Bounds on the spread of a 7σu hole in Ga₂

Ga₂ has a bond of 3.05 Å along z. Ĥ is the Coulomb Hamiltonian of 6 electrons (56 more are frozen) in 8 orbitals: 7σg² 7σu² 8σg² of Hartree–Fock (RHF) in cc-pVTZ, and the 5 virtual combinations closest to the STO-3G space. Its rounded integrals define a finite-basis problem, not the continuum one. Energies are in eV, with totals counted from E(RHF) = −3846.527 Eh. The Fock levels are 7σg −12.87, 7σu −10.36, 8σg −5.09, 4πu 2.75, 4πg 4.19 and 8σu 6.54. Percentages are uncertified weights of vectors in excitations i → a of the RHF determinant (only the largest are listed).

ψ is the lowest of 176 ¹Ag states (in D₂h). An electron is suddenly removed from 7σu. Bound the probability F(t) that the ion is left less than t above ψ, from k Lanczos steps on the normalized hole state. Their diagonal and off-diagonal elements a_k and b_k are fixed by its first 2k energy moments (ψ comes from an untimed, verified diagonalization). Bounds are rounded outwards. Widths are taken from the printed bounds; other table entries, intermediate steps and diagnostics use unrounded values.

The 7σu spin orbital has occupation 0.9612, and its hole spreads over 132 ²B₁u states with mean a₁ = 10.975, against Koopmans' 10.36. The variance, b₁² = 2.545², is 70% 7σg 8σg → 8σu and 20% 8σg² → 8σu. By Cantelli, F(7) ≤ 2.545²/(2.545² + 3.975²) ≈ 0.291 and F(19) ≥ 8.025²/(2.545² + 8.025²) ≈ 0.908.

With a₂ = 19.524 and b₂ = 4.795, the orthonormal polynomials at t = 13 are p₁ = 2.025/2.545 = 0.7957 and p₂ = (−6.524×0.7957 − 2.545)/4.795 = −1.6134. So a line at 13 can hold at most 1/(1 + 0.7957² + 1.6134²) ≈ 0.237. It does so when the Lanczos matrix is extended to 3×3 with the diagonal element 13 − 4.795×0.7957/(−1.6134) ≈ 15.4, which gives the rounded weights 0.7329 at 9.8, 0.2361 at 13 and 0.0310 at 23.1. By the Chebyshev–Markov–Stieltjes inequalities, its weight below t, without and with that line, encloses the true one: F(13) is in [0.732, 0.970]. No gap is needed.

The chain goes on with (a, b) = (17.1, 6.0), (23.7, 8.3), …, and 32 steps take 2 ms. The table bounds F(t), and its last row the most that any cell of a fine partition of the energy axis can hold:
t | k = 1 | k = 2 | k = 4 | k = 8 | k = 16 | k = 32
7 | [0, 0.291] | [0, 0.063] | [0, 0.012] | [0, 0.001] | [0, 0.001] | [0, 0.001]
9 | [0, 0.625] | [0, 0.336] | [0, 0.220] | [0, 0.004] | [0, 0.001] | [0, 0.001]
10 | [0, 0.873] | [0, 0.834] | [0.004, 0.804] | [0.523, 0.549] | [0.542, 0.543] | [0.542, 0.543]
11 | [0, 1] | [0.189, 0.959] | [0.361, 0.924] | [0.539, 0.572] | [0.542, 0.544] | [0.542, 0.543]
12 | [0.139, 1] | [0.566, 0.965] | [0.616, 0.956] | [0.889, 0.948] | [0.946, 0.947] | [0.946, 0.947]
13 | [0.387, 1] | [0.732, 0.970] | [0.755, 0.965] | [0.942, 0.948] | [0.946, 0.947] | [0.946, 0.947]
15 | [0.714, 1] | [0.847, 0.980] | [0.888, 0.971] | [0.946, 0.949] | [0.946, 0.948] | [0.946, 0.947]
19 | [0.908, 1] | [0.913, 1] | [0.944, 0.986] | [0.947, 0.981] | [0.949, 0.973] | [0.954, 0.957]
any one line | ≤ 1 | ≤ 0.95 | ≤ 0.82 | ≤ 0.55 | ≤ 0.55 | ≤ 0.55

Diagonalization (uncertified) finds the main lines 0.54 at 9.55 (52% 7σu hole), 0.40 at 11.62 (50% 8σg² → 8σu), 0.025 at 19.49 (51% 7σg 8σg → 8σu) and 0.0075 at 24.78 (44% 7σu 8σg² → 8σu²). By k = 32, at least 45% of the 7σu hole is provably outside its strongest line.

For each hole, the same bounds on F at a window's two ends bound the weight in it:
hole | occupation | a₁ | b₁ | k | heaviest Ritz line | window | weight in it
7σg | 0.972 | 13.25 | 2.47 | 32 | 0.820 at 12.19 | 10 to 14 | [0.836, 0.837]
7σu | 0.961 | 10.98 | 2.54 | 32 | 0.543 at 9.55 | 8 to 12 | [0.946, 0.947]
8σg | 0.974 | 5.31 | 2.16 | 32 | 0.980 at 5.01 | 3 to 7 | [0.979, 0.980]